A renormalized lower bound for a spin-½ chain with XXZ, ZXX, XZ and ZX terms

Each site n ∈ ℤ has a spin ½, with Pauli matrices Xₙ, Yₙ, Zₙ, and

H = Σₙ [XₙXₙ₊₁Zₙ₊₂ + ZₙXₙ₊₁Xₙ₊₂ − 1.5 (XₙZₙ₊₁ + ZₙXₙ₊₁)].

Bound the ground-state energy per site, e, by consistent marginals that a matrix-product tensor compresses.

Bounds are rounded outwards (lower ones down, upper ones up). Gaps come from the printed numbers.

Take the matrix-product state with A(↑) = [[−10, 9], [−9, −3]] and A(↓) = [[20, 4], [−4, −1]]. On the entries 11, 12, 22 of a symmetric M, its transfer map M → ΣAMAᵀ is [[500, −20, 97], [10, −87, −31], [97, 62, 10]], with leading eigenvalue 518.45. Contracting with the left and right fixed points [[0.839, −0.006], [−0.006, 0.161]] and [[0.839, 0.006], [0.006, 0.161]] (shown rounded) gives ⟨XₙXₙ₊₁Zₙ₊₂⟩ = −0.41332, ⟨ZₙXₙ₊₁Xₙ₊₂⟩ = −0.41332, ⟨XₙZₙ₊₁⟩ = 0.58944 and ⟨ZₙXₙ₊₁⟩ = 0.58944, so e ≤ −2.5949. Bond dimension χ = 32 gives e ≤ −2.61099. The best product state found has −2.23279, which puts the correlation energy at about 0.37820. Gaps to −2.61099, in brackets below, are fractions of that.

Minimizing the energy over density matrices of a window whose left and right marginals agree gives e ≥ −3.190 on 3 sites (153%), −2.662 on 4 (13%), −2.647 on 5 (9.5%), −2.6168 on 6 (1.5%) and −2.6135 on 7 (0.66%), the last in 2 s.

Beyond six sites, keep only ω = (1⊗W⊗1)ρ(1⊗W⊗1)ᵀ, of side 4χ², where W sends the inner spins to the product of their matrices: ↑↑ → [[19, −117], [117, −72]], ↑↓ → [[−236, −49], [−168, −33]], ↓↑ → [[−236, 168], [49, −33]], ↓↓ → [[384, 76], [−76, −15]], and so on. If R and L multiply in one more spin's matrix on the right and on the left, the next length's ω′ ⪰ 0 has tr_right ω′ = (1⊗R)ω(1⊗R)ᵀ and tr_left ω′ = (L⊗1)ω(L⊗1)ᵀ. The true state meets all these conditions whatever the tensor, so each entry below is a lower bound on e. A column ends when it stalls, closes the gap or grows costly.

sites | side of ρ | the tensor above | a χ = 3 tensor with energy −2.6080 | a χ = 4 tensor with energy −2.6097
8 | 256 | −2.6136 (0.69%), 0.4 s | −2.6135 (0.66%), 0.8 s | −2.6135 (0.66%), 3 s
12 | 4096 | −2.6134 (0.64%), 0.5 s | −2.61157 (0.15%), 2 s | −2.61115 (0.042%), 13 s
16 | 65536 | −2.6134 (0.64%), 0.7 s | −2.61156 (0.15%), 4 s | −2.61112 (0.034%), 23 s
24 | 2²⁴ | not run | not run | −2.61112 (0.034%), 57 s

Compression leaves a gap of 0.00013 at best in this table, 19 times smaller than the 0.00251 of seven full sites. A random χ = 2 tensor gives −2.6147 (0.98%) on 12 sites. Altogether −2.61112 ≤ e ≤ −2.61099. The lower bound comes from the table's entry for 24 sites and χ = 4, and the upper from the state with χ = 32, by separate certificates that are not printed.

uncertified mean | optimum on 24 sites, χ = 4 | a trial state of large χ
XₙXₙ₊₁Zₙ₊₂ | −0.4224 | −0.4223
ZₙXₙ₊₁Xₙ₊₂ | −0.4224 | −0.4223
XₙZₙ₊₁ | 0.5887 | 0.5888
ZₙXₙ₊₁ | 0.5887 | 0.5888